Which orbitals give the best lower bound from a few operators: 3 electrons in 4 orbitals of H₂B···H···CH₂CH₃ with H1 1.39 Å from B and 1.32 Å from C5

The reacting complex H₂B···H···CH₂CH₃, with H1 1.39 Å from B and 1.32 Å from C5, in a straight line. We keep 3 electrons in 4 atom-centred combinations of ROHF/6-31G orbitals of the doublet, and freeze the other 22. They are 1 = s(H1), 2 = sp(B), 3 = sp(C5), 4 = p(B).

Let a_p and b_p remove an up and a down electron from orbital p, and E_pq = a_p†a_q + b_p†b_q. Then H = Σ h_pq E_pq + ½ Σ (pq|rs) (E_pq E_rs − δ_qr E_ps) is defined by these rounded integrals, with h_pq = h_qp and (pq|rs) = (qp|rs) = (rs|pq). Any others are set to zero. That can drop small repulsion integrals, apart from their mean field, which we add to h. With that and the rounding, this H is only a model of the active space. Energies are in millihartree.
h11 = −1204, h22 = −947, h33 = −1058, h44 = −824, h12 = −339, h13 = −331, h23 = 21
(11|11) = 925, (11|22) = 435, (11|33) = 449, (11|44) = 323, (22|22) = 576, (22|33) = 242, (22|44) = 465, (33|33) = 679, (33|44) = 203, (44|44) = 481
(12|12) = 11, (13|13) = 11, (14|14) = 3, (24|24) = 52
(11|13) = 6, (11|23) = 6, (22|12) = 6, (22|13) = −2, (22|23) = 8, (33|12) = −5, (33|13) = −7, (33|23) = 16, (44|12) = −6, (44|23) = 6
(24|34) = 2

E₀ is the lowest energy of this finite-basis H for 3 electrons with total spin 1/2. ⟨H⟩ is linear in the moments γ_pq = ⟨E_pq⟩ and Γ(pq|rs) = ⟨E_pq E_rs⟩ − δ_qr γ_ps, the spin-free one- and two-electron reduced density matrices (RDMs). As H is real, we can take the state to be real, with γ_pq = γ_qp and Γ(pq|rs) = Γ(rs|pq) = Γ(qp|sr). Minimizing ⟨H⟩ over all values of the moments that meet a chosen set of necessary conditions is a semidefinite program, and gives a lower bound (the variational 2-RDM method, or bootstrap).

Our operators are the excitations E_pq, the triplet excitations M_pq = √6 b_p†a_q, the singlet pairs S_pq = b_q a_p + b_p a_q, the triplet pairs T_pq = √6 a_q a_p, the hole pairs S† and T†, and c_p = √2 a_p and c†. The square roots only clear fractions. Averaging a state over all directions of its spin leaves γ and Γ unchanged, so we always do so, for trial states too. Then γ and Γ determine the averages of our operators' products. Normal ordering gives
⟨E_pq†E_rs⟩ = δ_pr γ_qs + Γ(qp|rs)
⟨M_pq†M_rs⟩ = 3δ_pr γ_qs − Γ(qp|rs) − 2Γ(qs|rp)
⟨S_pq†S_rs⟩ = Γ(pr|qs) + Γ(ps|qr)
⟨T_pq†T_rs⟩ = Γ(pr|qs) − Γ(ps|qr)
⟨c_p†c_q⟩ = γ_pq

The N-representability conditions that we impose are:
- Sum rules, two for the number of electrons and one for the total spin: Σ γ_pp = 3, Σ_r Γ(pq|rr) = 2γ_pq and Σ Γ(pq|qp) = 0.
- Box bounds: 0 ≤ γ_pp ≤ 2, 0 ≤ Γ(pp|qq) ≤ 4, and any other γ is within ±1 and Γ within ±2.
- ⟨A†A⟩ ≥ 0 for each single operator A above.
- The square O†O has ⟨O†O⟩ ≥ 0 for every real combination O of the operators in a chosen basis, so that their moment matrix ⟨A†B⟩ is positive semidefinite. It has a block for each type of operator, and the constant 1 counts as type E. Complete blocks give the P (S, T), Q (S†, T†) and G (E, M) conditions.

This H is small enough to diagonalize, so we do that first. To make a trial state, we take the main kets of the exact lowest state, and optimize and round their amplitudes. This trial state, which we don't normalize, gives an upper bound. In its kets, pq creates the singlet pair a_p†b_q† + a_q†b_p†, pp creates a_p†b_p†, and a lone p creates a_p†.
ψ = 50|33 2⟩ − 47|22 3⟩ − 43|11 3⟩ − 39|12 3⟩ + 38|13 2⟩ + 37|11 2⟩ + 29|33 1⟩ − 24|22 1⟩ + 3|44 3⟩
Its energy is U ≈ −2840.852, and its correlation energy, counted from the determinant of its most occupied natural orbitals, is 21. The orbitals hold 0.92, 1.00, 1.08 and 0.00 electrons. By the gap we mean U minus the lower bound, and by a gain or loss a rise or fall of the lower bound. We also solve with complete blocks beforehand, and use that bound and E₀ to judge our progress and decide when to stop.

We start with these operators in the basis:
Complete blocks: S†, T†
The bound is then −3586.

A complete block is the same condition in any orbitals, but a few operators are not, and nor are the box bounds. We add up to 22 operators in these orbitals, and then start again in localized orbitals that span the same space. To set that budget, we made a first run in each set of orbitals, not shown here. Each could go past 15 operators while its gap was still large, but had to stop once it had 27 or more. They added 27 and 22 respectively, and the first was cut off with its gap still large. We took the smallest number, but at least 15. At each step we look for single operators or small groups that would rule out the current minimizer, and shortlist them, mainly by cheap estimates that use ψ. We try each candidate by solving again, and keep the one that raises the bound most per operator. Those that we show or work through are picked afterwards: the winner, and a sample that favours large gains and violations. Choices are made before rounding, and ties or very near ties are broken arbitrarily. Gains, losses and computed bounds follow from the rounded gaps, so a very small gain or loss shows as zero. Moments, matrix entries, weights and other diagnostics are each rounded from unrounded values, so they can disagree in the last digits, or show as zero when small. Numbers are computed in floating point unless they are called proved. Proved bounds are rounded outwards, and the windows between them come from the printed numbers, as do percentages. By the minimizer we mean the optimal moments, taken near their analytic centre if they aren't unique.

The dual solution is a certificate: it writes ⟨H⟩ as the bound plus nonnegative terms, such as weighted squares. A term's slack is its value in ψ, so the slacks add up to the gap and show where the bound, or ψ, falls short. In a tight certificate, an operator's square can therefore have a large weight only if the operator nearly annihilates ψ. A certificate's split into squares isn't unique, so squares that we quote in different places can come from different splits.

Step 1. The gap is 745. We try 22 candidates, and show 11.
Terms with most slack, taking at most one from each block: 568(1 − γ12) has 170; 367(1 − γ13) has 118.
(a) The minimizer has Γ(13|33) = 0.91 (0.38 in ψ; coefficient −14 in ⟨H⟩, counting every term with this moment), γ13 = 1 (0.68 in ψ; coefficient −662 in ⟨H⟩), γ11 = 0.56 (0.92 in ψ), γ33 = 0.99, Γ(13|31) = 0.10 and Γ(33|33) = 0. For O = E31 − 0.9 E33,
⟨O†O⟩ = [γ11 + Γ(13|31)] + 0.81[γ33 + Γ(33|33)] − 1.8[γ13 + Γ(13|33)] = 0.66 + 0.80 − 3.44 = −1.98, against 0.26 in ψ.
Adding E31 and E33 would constrain γ13, whose box-bound term has slack 118. They gain 108.
(b) The minimizer has γ12 = 1 (0.70 in ψ; coefficient −678 in ⟨H⟩) and γ22 = 0.69 (1.00 in ψ). For O = c1 − 0.9 c2,
⟨O†O⟩ = γ11 + 0.81γ22 − 1.8γ12 = 0.56 + 0.56 − 1.80 = −0.68, against 0.47 in ψ.
Adding c1 and c2 would constrain γ12, whose box-bound term has slack 170. They gain 124.
Gains from other candidates: E11 and E13 → 81; M14, M41 and M43 → 42; M21 and M23 → 89; M41, M42 and M43 → 89; S11 and S23 → 56; S13, S22 and S33 → 161; S13 and S33 → 106; T12 and T13 → 256; c1, c2 and c3 → 493.
We keep c1, c2 and c3. To see why c1 and c3 go together, note that c1|13 2⟩ = c3|33 2⟩. These kets have amplitudes 38 and 50 in ψ, so they cancel in c1 − 0.76 c3. Its square averages to 0.51 in ψ, against 0.92 for c1 alone. The new certificate has c3 in the square of c1 − 0.68 c2 − 0.58 c3, with weight 345, and its cross terms with c3 supply −401 of the coefficient −662 of γ13 in ⟨H⟩.

Step 2. The gap is 251.8. We try 22 candidates, and show 11.
Terms with most slack: the square of S22† + 0.81 S44† + 0.15 S11† − 0.08 S12† + … with weight 15 has 51; 83Γ(33|33) has 30; the square of S33 with weight 41 has 30.
(a) The minimizer has Γ(13|33) = 0.80 (0.38 in ψ; coefficient −14 in ⟨H⟩) and Γ(13|22) = 0.10 (0.67 in ψ; coefficient −4 in ⟨H⟩). For A = E33, B = E31 and C = E22,
⟨A†A⟩ = γ33 + Γ(33|33) = 0.81
⟨A†B⟩ = γ13 + Γ(13|33) = 1.50, ⟨B†B⟩ = γ11 + Γ(13|31) = 0.67
⟨A†C⟩ = Γ(22|33) = 1.06, ⟨B†C⟩ = Γ(13|22) = 0.10, ⟨C†C⟩ = γ22 + Γ(22|22) = 0.74
So O = A − 0.8B − 0.5C has ⟨O†O⟩ = −2.0, against 0.25 in ψ.
Adding E22, E31 and E33 gains 48.9.
(b) The minimizer has Γ(13|13) = −0.28 (0.20 in ψ; coefficient 11 in ⟨H⟩) and Γ(13|33) = 0.80 (0.38 in ψ; coefficient −14 in ⟨H⟩). For A = S13, B = S33, C = S11 and D = S12,
⟨A†A⟩ = Γ(11|33) + Γ(13|31) = 0.17
⟨A†B⟩ = 2Γ(13|33) = 1.60, ⟨B†B⟩ = 2Γ(33|33) = 0
⟨A†C⟩ = 2Γ(11|13) = 1.08, ⟨B†C⟩ = 2Γ(13|13) = −0.56, ⟨C†C⟩ = 2Γ(11|11) = 0
⟨A†D⟩ = Γ(11|23) + Γ(12|31) = 0.23, ⟨B†D⟩ = 2Γ(13|23) = 0.74, ⟨C†D⟩ = 2Γ(11|12) = 0.95, ⟨D†D⟩ = Γ(11|22) + Γ(12|21) = 0.56
So O = A − B − 0.9C + 0.5D has ⟨O†O⟩ = −7.2, against 0.15 in ψ.
Adding S11, S12, S13 and S33 gains 110.2.
Gains from other candidates: E11 and E13 → 4.5; E13, E31 and E33 → 16.2; M13, M31 and M32 → 14.7; M21, M23, M31 and M32 → 18.4; S11, S13 and S33 → 76.9; S11 and S23 → 10.3; S13, S22 and S33 → 49.3; S13 and S33 → 41.4; T24 and T34 → 8.0.
We keep S11, S12, S13 and S33. The new certificate has S13 in the square of S33 − 0.8 S13 + 0.49 S11 − 0.03 S12, with weight 51, and its cross terms with S13 supply 2.1 of the coefficient 12 of Γ(11|23) in ⟨H⟩.

Step 3. The gap is 141.6. We try 22 candidates.
Terms with most slack: the square of S22† + 0.54 S44† + 0.19 S11† + 0.12 S13† + … with weight 23 has 43; the square of T13 with weight 32 has 22.
The off-diagonal moments that lower the minimizer's energy most, relative to ψ, are Γ(24|24) = −0.63 (−0.02 in ψ; coefficient 52 in ⟨H⟩), γ12 = 0.723 (0.700 in ψ; coefficient −678 in ⟨H⟩) and Γ(23|44) = −0.36 (0.00 in ψ; coefficient 12 in ⟨H⟩).
As a check, we then solve for each operator not yet in block S, with these gains: S14 → 0.0; S22 → 20.7; S23 → 2.1; S24 → 0.0; S34 → 0.0; S44 → 11.6.
The best of these is also the best of our candidates. We keep S22, which takes a singlet pair from sp(B). The new certificate has S22 in the square of S22 − 0.35 S11 + 0.28 S33 − 0.26 S12 + …, with weight 43.

If a square averages to −v at the minimizer, forcing it up to zero should raise the bound by about kv²/2, where k is its stiffness. A new operator often gains more than that, since it allows other squares too. One extra solve gives the stiffness of every square: 1/k = gᵀ(∇²Φ)⁻¹g, where g is the gradient of that average with respect to the independent moments, and Φ = −μ Σ log det is the interior-point solver's barrier, summed over the blocks and scalar inequalities, at the central path's point with μ = gap/200. These estimates can be a poor guide, so we leave them out at steps where box bounds account for much of the gap.

Step 4. The gap is 120.9. We try 22 candidates, and show 10.
(a) The minimizer has Γ(24|24) = −0.84 (−0.02 in ψ; coefficient 52 in ⟨H⟩), Γ(22|22) = 0.09 and Γ(44|44) = 0. For O = S44 + 0.9 S22,
⟨O†O⟩ = 2Γ(44|44) + 1.62Γ(22|22) + 3.6Γ(24|24) = 0.00 + 0.15 − 3.02 = −2.87, against 0.44 in ψ.
Adding S44 would give the enlarged matrix the lowest eigenvalue −2.3, whose eigenvector's square has stiffness 57, which suggests a gain of 151, except that a gain can't exceed the gap. It gains 42.1.
(b) The minimizer has Γ(24|24) = −0.84 (−0.02 in ψ; coefficient 52 in ⟨H⟩) and Γ(14|24) = 0.74 (−0.02 in ψ; coefficient 0 in ⟨H⟩). For A = M24, B = M41 and C = M42,
⟨A†A⟩ = 3γ44 − 2Γ(22|44) − Γ(24|42) = 1.15
⟨A†B⟩ = −3Γ(14|24) = −2.23, ⟨B†B⟩ = 3γ11 − 2Γ(11|44) − Γ(14|41) = 2.07
⟨A†C⟩ = −3Γ(24|24) = 2.51, ⟨B†C⟩ = 3γ12 − 2Γ(12|44) − Γ(14|42) = 1.75, ⟨C†C⟩ = 3γ22 − 2Γ(22|44) − Γ(24|42) = 2.28
So O = A + 0.8B − 0.8C has ⟨O†O⟩ = −5.9, against 1.0 in ψ.
Adding M24, M41 and M42 would give eigenvalue −2.6 and stiffness 21, so we expect 71. They gain 22.2.
(c) The minimizer has Γ(13|31) = 0.55 (0.09 in ψ; coefficient 11 in ⟨H⟩), Γ(12|21) = 0.52 (0.14 in ψ; coefficient 11 in ⟨H⟩), Γ(11|33) = 0.55 (0.78 in ψ), Γ(11|22) = 0.52, Γ(11|23) = 0.16 and Γ(12|31) = 0.28. For O = T12 + T13,
⟨O†O⟩ = [Γ(11|22) − Γ(12|21)] + [Γ(11|33) − Γ(13|31)] + 2[Γ(11|23) − Γ(12|31)] = 0.00 + 0.00 − 0.24 = −0.24, against 0.056 in ψ.
Adding T12 and T13 would give eigenvalue −0.12 and stiffness 470, so we expect 3.4. They gain 4.2.
Gains from other candidates: E24 and E41 → 3.1; E24 and E42 → 11.2; M12, M21 and M31 → 0.4; M14, M24 and M42 → 15.5; M14 and M34 → 0.2; T12 and T23 → 2.8; T13 and T23 → 21.4.
We keep S44, which takes a singlet pair from p(B). Since S44 takes an electron from the nearly empty p(B), it nearly annihilates ψ, and its square averages to only 0.0020 there. The new certificate has S44 in the square of S44 + 0.16 S22 + …, with weight 74, and its cross terms with S44 supply 46 of the coefficient 52 of Γ(24|24) in ⟨H⟩.

Step 5. The gap is 78.8. We try 22 candidates, and show 12.
Terms with most slack: the square of T13 with weight 38 has 26; the square of T12 with weight 21 has 11.
(a) The minimizer has Γ(13|44) = 0.32 (0.00 in ψ; coefficient 0 in ⟨H⟩), Γ(14|41) = −0.35 (0.00 in ψ; coefficient 3 in ⟨H⟩), Γ(34|43) = −0.23 (0.00 in ψ; coefficient 0 in ⟨H⟩), Γ(11|44) = 0.48, Γ(14|43) = 0.09 and Γ(33|44) = 0.23. For O = S34 − 0.9 S14,
⟨O†O⟩ = [Γ(33|44) + Γ(34|43)] + 0.81[Γ(11|44) + Γ(14|41)] − 1.8[Γ(13|44) + Γ(14|43)] = 0.00 + 0.11 − 0.74 = −0.63, against less than 0.001 in ψ.
Adding S14 and S34 would give eigenvalue −0.34 and stiffness 18, so we expect 1.0. They gain 1.4, though neither helps alone. The new minimizer satisfies this square mainly by moving Γ(14|43) from 0.09 to −0.20.
(b) The minimizer has Γ(13|31) = 0.52 (0.09 in ψ; coefficient 11 in ⟨H⟩), Γ(11|33) = 0.52 (0.78 in ψ), Γ(12|33) = 0.71, Γ(13|32) = −0.27, Γ(22|33) = 0.95 and Γ(23|32) = −0.76. For O = T13 − 0.5 T23,
⟨O†O⟩ = [Γ(11|33) − Γ(13|31)] + 0.25[Γ(22|33) − Γ(23|32)] − [Γ(12|33) − Γ(13|32)] = 0.00 + 0.43 − 0.98 = −0.55, against 0.045 in ψ.
Adding T13 and T23 would give eigenvalue −0.45 and stiffness 290, so we expect 29. They gain 20.9.
Gains from other candidates: E31 and E32 → 0.3; E41 and E42 → 0.1; E41, E42 and E43 → 1.4; E41 and E43 → 0.2; M11, M12 and M13 → 10.6; S14, S24 and S34 → 7.2; S23 → 3.6; T12 and T23 → 3.2; T14 and T24 → 0.2; T24 and T34 → 0.3.
We keep T13 and T23. Note that T13|12 3⟩ = T23|22 3⟩. These kets have amplitudes −39 and −47 in ψ, so they cancel in T13 − 0.83 T23. Its square averages to 0.10 in ψ, against 0.69 for T13 alone. The new certificate has T23 in the square of T13 − 0.42 T23, with weight 59.

In tables, O combines the new operators, and perhaps some already in the basis, so that its square has a negative average at the minimizer.

Steps 6 to 8, showing only what we keep:
step | gap | add | O | ⟨O†O⟩ | in ψ | gain
6 | 57.9 | T12 | T12 + 0.4 T23 | −0.34 | 0.064 | 18.7
7 | 39.2 | S23 | S23 − 0.6 S13 | −0.43 | 0.12 | 16.3
8 | 22.87 | T24, T34 | T24 − 0.9 T34 | −1.1 | <0.01 | 2.59

Step 9. The gap is 20.28. We try 16 candidates, and show 4.
Terms with most slack: the square of T12 + 0.79 T23 − 0.73 T13 with weight 53 has 6; the square of S11 − 0.85 S13 − 0.73 S12 + 0.62 S33 + … with weight 51 has 3.4; the square of T13† + 0.93 T23† − 0.51 T12† with weight 56 has 2.8.
Off the diagonal, the energy is lowered most by Γ(24|24) = −0.046 (−0.015 in ψ; coefficient 52 in ⟨H⟩), Γ(12|44) = 0.11 (0.00 in ψ; coefficient −12 in ⟨H⟩) and Γ(12|12) = 0.16 (0.22 in ψ; coefficient 11 in ⟨H⟩).
Gains from some candidates: E11, E12, E31 and E32 → 2.50; E14 and E34 → 0.00; M14, M24, M34 and M42 → 0.16; T14 → 0.10.
A larger group can help where its members can't. So when progress is slow, we may also add many of a block's operators at once, and repeatedly drop those that the certificate needs least. Of the groups along the way that are small enough for one step (never over 14) and keep over 15% of the gain that the pruning starts with, we take the one that gains most per operator. Blocks that are hardly violated or lack fewer than four operators are left out. A dash means that the operators added gain too little to be worth pruning, or that pruning left no such group.
block | lowest eigenvalue if complete | missing operators | gain from all | group left by pruning | its gain | per operator
E | −0.12 | 17 | 9.40 | 1, E11, E12, E21, E22, E33 | 5.64 | 0.94
M | −0.078 | 16 | 5.81 | M11, M12, M21, M31, M32 | 0.96 | 0.19
We keep the constant, E11, E12, E21, E22 and E33.

Step 10, showing only what we keep:
step | gap | add | O | ⟨O†O⟩ | in ψ | gain
10 | 14.64 | E32 | E32 + 0.8 E12 − 0.6 E33 − 0.4 E11 + 0.4 E22 | −0.027 | 0.026 | 1.47

With 22 operators added, the bound is −2854.02 and the gap is 13.17.

The sum-of-squares certificate for the conditions that we chose, rounded to rational numbers and verified in exact arithmetic, proves E₀ ≥ −2854.03. These are some of its main squares:
weight | operator | slack
94 | S33 − 0.82 S13 + 0.17 S12 + 0.16 S22 + … | 0.9
56 | S12† + 0.97 S11† + 0.54 S13† + 0.49 S22† + … | 1.8
51 | T23† + 0.78 T13† − 0.71 T12† | 1.6

With the trial state, we have proved −2854.03 ≤ E₀ ≤ −2840.85, a window of 13.18, or 63% of ψ's correlation energy. Our earlier diagonalization gave E₀ ≈ −2841.17, so the lower bound is off by 12.86 and the upper by 0.32.

Now take localized orbitals. In terms of the first set of orbitals χ, they are:
1 = σ(B–H1–C5) ≈ 0.67χ1 + 0.52χ2 + 0.53χ3
2 = sp(B) − sp(C5) ≈ 0.69χ2 − 0.72χ3
3 = p(B) ≈ χ4
4 = σ*(B–H1–C5) ≈ −0.74χ1 + 0.51χ2 + 0.45χ3
The integrals are rounded afresh, so E₀ may change a little:
h11 = −1553, h22 = −1028, h33 = −824, h44 = −629, h12 = 26, h14 = 155, h24 = 26
(11|11) = 559, (11|22) = 434, (11|33) = 326, (11|44) = 559, (22|22) = 415, (22|33) = 321, (22|44) = 436, (33|33) = 481, (33|44) = 343, (44|44) = 598
(12|12) = 114, (13|13) = 16, (14|14) = 122, (23|23) = 23, (24|24) = 91, (34|34) = 16
(11|12) = −6, (11|14) = −110, (11|24) = −17, (22|12) = −20, (22|24) = −24, (33|12) = 93, (33|14) = 12, (33|24) = 91, (44|12) = −3, (44|14) = −122, (44|24) = −15
(12|14) = −8, (12|24) = 89, (13|23) = 18, (13|34) = 13, (23|34) = 18

As before, we first diagonalize H, solve with complete blocks, and make a trial state:
ψ = 100|11 2⟩ + 9|24 1⟩ − 7|44 2⟩ + 4|14 2⟩ + 2|33 1⟩ − 2|33 2⟩
Its energy is U ≈ −2842.211, and its correlation energy, counted from its first ket, is 21. The orbitals hold 1.98, 1.00, 0.00 and 0.02 electrons.

With the same starting basis, the bound is −3451.

Step 1. The gap is 609. We try 22 candidates, and show 9.
Terms with most slack: the square of T34† − 0.91 T23† − 0.83 T13† with weight 23 has 195; the square of S44† − 0.77 S14† − 0.68 S24† + 0.58 S22† + … with weight 41 has 167.
(a) The minimizer has Γ(24|44) = 1.60 (0.00 in ψ; coefficient −30 in ⟨H⟩), γ44 = 0, Γ(24|42) = 0 and Γ(44|44) = 0. For O = E24 − E44,
⟨O†O⟩ = [γ44 + Γ(24|42)] + [γ44 + Γ(44|44)] − 2Γ(24|44) = 0.00 + 0.00 − 3.20 = −3.20, against 0.06 in ψ.
Adding E24 and E44 would give eigenvalue −1.6 and stiffness 160, so we expect 205. They gain 73.
(b) The minimizer has Γ(24|24) = −1.30 (0.00 in ψ; coefficient 91 in ⟨H⟩), Γ(22|22) = 0, Γ(22|24) = −0.15 and Γ(22|44) = 0. For O = S44 − 0.8 S24 + 0.6 S22,
⟨O†O⟩ = 2Γ(44|44) + 0.64[Γ(22|44) + Γ(24|42)] + 0.72Γ(22|22) − 3.2Γ(24|44) + 2.4Γ(24|24) − 1.92Γ(22|24) = 0.00 + 0.00 + 0.00 − 5.12 − 3.12 + 0.29 = −7.95, against 0.03 in ψ.
Adding S22, S24 and S44 would give eigenvalue −4.0 and stiffness 77, so we expect 616, except that a gain can't exceed the gap. They gain 271.
(c) For O = M24 + M44,
⟨O†O⟩ = [3γ44 − 2Γ(22|44) − Γ(24|42)] + [3γ44 − 3Γ(44|44)] − 6Γ(24|44) = 0.00 + 0.00 − 9.60 = −9.60, against 0.1 in ψ.
Adding M24 and M44 would give eigenvalue −4.8 and stiffness 18, so we expect 207. They gain 73.
Gains from other candidates: E24 and E42 → 32; E42 and E44 → 97; M24 and M42 → 33; M42 and M44 → 47; S14 and S22 → 41; T13, T23 and T34 → 142.
We keep S22, S24 and S44. Since S24 takes an electron from the nearly empty σ*(B–H1–C5), it nearly annihilates ψ, and its square averages to only 0.024 there. The new certificate has S24 in the square of S24 − 0.27 S44 − 0.19 S22, with weight 161.

Step 2. The gap is 338. We try 22 candidates, and show 11.
Slack in each block or other part of the certificate, leaving out any that rounds to zero: box bounds 1, single operators 4, S 6, S† 197, T† 130.
Terms with most slack: the square of S33† − 0.97 S14† + 0.85 S11† + 0.77 S12† + … with weight 13 has 75; the square of T13† − 0.42 T34† + 0.25 T23† with weight 49 has 64.
(a) The minimizer has Γ(14|44) = 0.76 (0.00 in ψ; coefficient −244 in ⟨H⟩), Γ(11|44) = 0, Γ(14|41) = 0 and Γ(44|44) = 0.02. For O = S14 − S44,
⟨O†O⟩ = [Γ(11|44) + Γ(14|41)] + 2Γ(44|44) − 4Γ(14|44) = 0.00 + 0.04 − 3.04 = −3.00, against 0.02 in ψ.
Adding S14 would give eigenvalue −1.5 and stiffness 100, so we expect 113. It gains 118.
(b) The minimizer has Γ(14|42) = −1.16 (0.00 in ψ; coefficient 0 in ⟨H⟩), γ44 = 0.02, Γ(24|42) = 0.02 and Γ(24|44) = −0.02. For O = E14 + 0.8 E24 − 0.5 E44,
⟨O†O⟩ = [γ44 + Γ(14|41)] + 0.64[γ44 + Γ(24|42)] + 0.25[γ44 + Γ(44|44)] + 1.6Γ(14|42) − Γ(14|44) − 0.8Γ(24|44) = 0.02 + 0.03 + 0.01 − 1.86 − 0.76 + 0.02 = −2.54, against 0.03 in ψ.
Adding E14, E24 and E44 would give eigenvalue −1.3 and stiffness 160, so we expect 135. They gain 102.
(c) The minimizer has Γ(12|44) = 1.01 (0.00 in ψ; coefficient −6 in ⟨H⟩) and Γ(22|44) = 0.02. For O = T14 − T24,
⟨O†O⟩ = [Γ(11|44) − Γ(14|41)] + [Γ(22|44) − Γ(24|42)] − 2[Γ(12|44) − Γ(14|42)] = 0.00 + 0.00 − 4.34 = −4.34, against 0.04 in ψ.
Adding T14 and T24 would give eigenvalue −2.2 and stiffness 60, so we expect 145. They gain 65.
Gains from other candidates: E14, E24 and E33 → 129; M14 and M44 → 70; M22 and M24 → 36; M24 and M33 → 13; S12 → 2; S33 → 25; T12, T14 and T24 → 116; T13 and T34 → 42.
We keep S14, which takes a singlet pair from σ(B–H1–C5) and σ*(B–H1–C5).

Step 3. The gap is 220.2. We try 22 candidates, and show 8.
Slack by part: single operators 4, S 4, S† 129, T† 83.
(a) The minimizer has Γ(23|43) = −0.80 (0.00 in ψ; coefficient 36 in ⟨H⟩), Γ(22|44) = 0.01, Γ(24|42) = 0.01 and Γ(33|33) = 0. For O = S24 + S33,
⟨O†O⟩ = [Γ(22|44) + Γ(24|42)] + 2Γ(33|33) + 4Γ(23|43) = 0.02 + 0.00 − 3.20 = −3.18, against 0.04 in ψ.
Adding S33 would give eigenvalue −2.4 and stiffness 17, so we expect 49. It gains 46.4.
(b) The minimizer has Γ(23|34) = −1.90 (0.00 in ψ; coefficient 36 in ⟨H⟩), γ33 = 0.44, γ44 = 0.01 and Γ(24|33) = 0.11. For O = M24 − 0.8 M33,
⟨O†O⟩ = [3γ44 − 2Γ(22|44) − Γ(24|42)] + 0.64[3γ33 − 3Γ(33|33)] + 1.6[2Γ(23|34) + Γ(24|33)] = 0.00 + 0.84 − 5.90 = −5.06, against 0.02 in ψ.
Adding M24 and M33 would give eigenvalue −3.1 and stiffness 13, so we expect 62. They gain 33.8.
(c) The minimizer has Γ(14|42) = −0.69 (0.00 in ψ; coefficient 0 in ⟨H⟩), Γ(12|44) = 0.68 (0.00 in ψ; coefficient −6 in ⟨H⟩), Γ(11|44) = 0.00 and Γ(14|41) = 0.00. For O = T14 − T24,
⟨O†O⟩ = [Γ(11|44) − Γ(14|41)] + [Γ(22|44) − Γ(24|42)] − 2[Γ(12|44) − Γ(14|42)] = 0.00 + 0.00 − 2.74 = −2.74, against 0.04 in ψ.
Adding T14 and T24 would give eigenvalue −1.4 and stiffness 66, so we expect 65. They gain 44.3.
Gains from other candidates: E23, E32 and E34 → 52.8; E23 and E43 → 27.1; E32 and E34 → 43.1; E32, E34 and E43 → 48.3; M23 and M34 → 25.9.
We keep S33, which takes a singlet pair from p(B). The new certificate has S33 in the square of S33 + 0.26 S14 + 0.15 S24 + 0.15 S22 + …, with weight 42, and its cross terms with S33 supply 25 of the coefficient 36 of Γ(23|43) in ⟨H⟩.

Step 4. The gap is 173.8. We try 22 candidates, and show 9.
(a) The minimizer has Γ(23|34) = −1.85 (0.00 in ψ; coefficient 36 in ⟨H⟩), γ33 = 0.48, γ44 = 0.01, Γ(22|44) = 0.01, Γ(24|33) = 0.10, Γ(24|42) = 0.01 and Γ(33|33) = 0.00. For O = M24 − 0.8 M33,
⟨O†O⟩ = [3γ44 − 2Γ(22|44) − Γ(24|42)] + 0.64[3γ33 − 3Γ(33|33)] + 1.6[2Γ(23|34) + Γ(24|33)] = 0.00 + 0.92 − 5.76 = −4.84, against 0.02 in ψ.
Adding M24 and M33 would give eigenvalue −2.9 and stiffness 11, so we expect 46. They gain 24.0.
(b) The minimizer has Γ(13|34) = 0.69 (0.00 in ψ; coefficient 26 in ⟨H⟩), Γ(14|33) = −0.44 (0.00 in ψ; coefficient 24 in ⟨H⟩), Γ(11|33) = 0.65, Γ(13|31) = −0.43, Γ(33|44) = 0 and Γ(34|43) = 0. For O = T34 − 0.6 T13,
⟨O†O⟩ = [Γ(33|44) − Γ(34|43)] + 0.36[Γ(11|33) − Γ(13|31)] − 1.2[Γ(13|34) − Γ(14|33)] = 0.00 + 0.39 − 1.36 = −0.97, against less than 0.01 in ψ.
Adding T13 and T34 would give eigenvalue −0.71 and stiffness 60, so we expect 15. They gain 22.2.
(c) The minimizer has Γ(14|42) = −0.75 (0.00 in ψ; coefficient 0 in ⟨H⟩), Γ(12|44) = 0.73 (0.00 in ψ; coefficient −6 in ⟨H⟩), Γ(11|44) = 0.01 and Γ(14|41) = 0.01. For O = T14 − T24,
⟨O†O⟩ = [Γ(11|44) − Γ(14|41)] + [Γ(22|44) − Γ(24|42)] − 2[Γ(12|44) − Γ(14|42)] = 0.00 + 0.00 − 2.96 = −2.96, against 0.04 in ψ.
Adding T14 and T24 would give eigenvalue −1.5 and stiffness 63, so we expect 71. They gain 43.2.
Gains from other candidates: E32 and E34 → 28.5; M12 and M44 → 23.1; M24, M33 and M42 → 25.3; S11 → 20.1; S23 and S34 → 25.7; T12 and T24 → 22.6.
We keep T14 and T24.

Step 5. The gap is 130.6. We try 22 candidates.
Slack by part: box bounds 1, single operators 3, S 3, S† 82, T 2, T† 40.
Off the diagonal, the energy is lowered most by Γ(12|24) = −0.73 (−0.14 in ψ; coefficient 178 in ⟨H⟩), Γ(23|34) = −1.56 (0.00 in ψ; coefficient 36 in ⟨H⟩) and Γ(14|14) = −0.53 (−0.14 in ψ; coefficient 122 in ⟨H⟩).
As a check, we then solve for each operator not yet in block S, with these gains: S11 → 13.8; S12 → 6.1; S13 → 0.0; S23 → 0.0; S34 → 0.0.
And for each not yet in block T: T12 → 25.3; T13 → 0.0; T23 → 0.0; T34 → 0.0.
The best of these is also the best of our candidates. We keep T12, which takes a triplet pair from σ(B–H1–C5) and sp(B) − sp(C5).

Steps 6 to 14, showing only what we keep:
step | gap | add | O | ⟨O†O⟩ | in ψ | gain
6 | 105.3 | S23, S34 | S23 + S34 | −2.8 | <0.01 | 30.8
7 | 74.5 | S13 | S34 + 0.8 S13 | −0.64 | <0.001 | 13.5
8 | 61.0 | S12 | S22 − 0.4 S12 | −0.22 | 0.16 | 14.5
9 | 46.5 | S11 | S44 + 0.2 S11 | −0.17 | 0.066 | 14.7
10 | 31.8 | T13, T34 | T13 − T34 | −0.95 | 0.001 | 18.6
11 | 13.23 | T23 | T23 − 0.8 T34 | −0.087 | 0.0012 | 4.11
12 | 9.12 | E12, E42 | E12 + 0.2 E42 | −0.024 | 0.0070 | 0.91
13 | 8.21 | M14, M22, M41 | M14 − 0.1 M22 − 0.1 M41 | −0.028 | 0.0083 | 1.24
14 | 6.97 | E33 | E12 + 0.3 E33 + 0.2 E42 | −0.013 | 0.0068 | 1.18

With 22 operators added, the bound is −2848.00 and the gap is 5.79.

The sum-of-squares certificate for the conditions that we chose, rounded to rational numbers and verified in exact arithmetic, proves E₀ ≥ −2848.01. These are some of its main squares:
weight | operator | slack
180 | S24 + 0.16 S12 + 0.05 S33 − 0.03 S22 + … | 0.5
129 | E12 + 0.28 E33 + 0.2 E42 | 0.8
126 | M14 − 0.11 M22 − 0.08 M41 | 0.4
Note that S24|24 1⟩ = −2 S12|11 2⟩ and S24|14 2⟩ = S12|11 2⟩. In ψ, |24 1⟩, |14 2⟩ and |11 2⟩ have amplitudes 9, 4 and 100, so they cancel in S24 + 0.14 S12. Its square averages to 0.0026 in ψ, against 0.024 for S24 alone.

With the trial state, we have proved −2848.01 ≤ E₀ ≤ −2842.21, a window of 5.80, or 28% of ψ's correlation energy. Our earlier diagonalization gave E₀ ≈ −2842.34, so the lower bound is off by 5.67 and the upper by 0.13.

Each set of orbitals has its own trial state, and complete blocks would leave them gaps of 2.309 and 2.150. So to compare them, we give how far each gap is above that:
operators added, at most | atom-centred orbitals | localized orbitals
0 | 743 | 607
4 | 249.5 | 218.0
9 | 76.5 | 103.1
13 | 20.56 | 29.6
18 | 17.97 | 6.06
22 | 10.86 | 3.64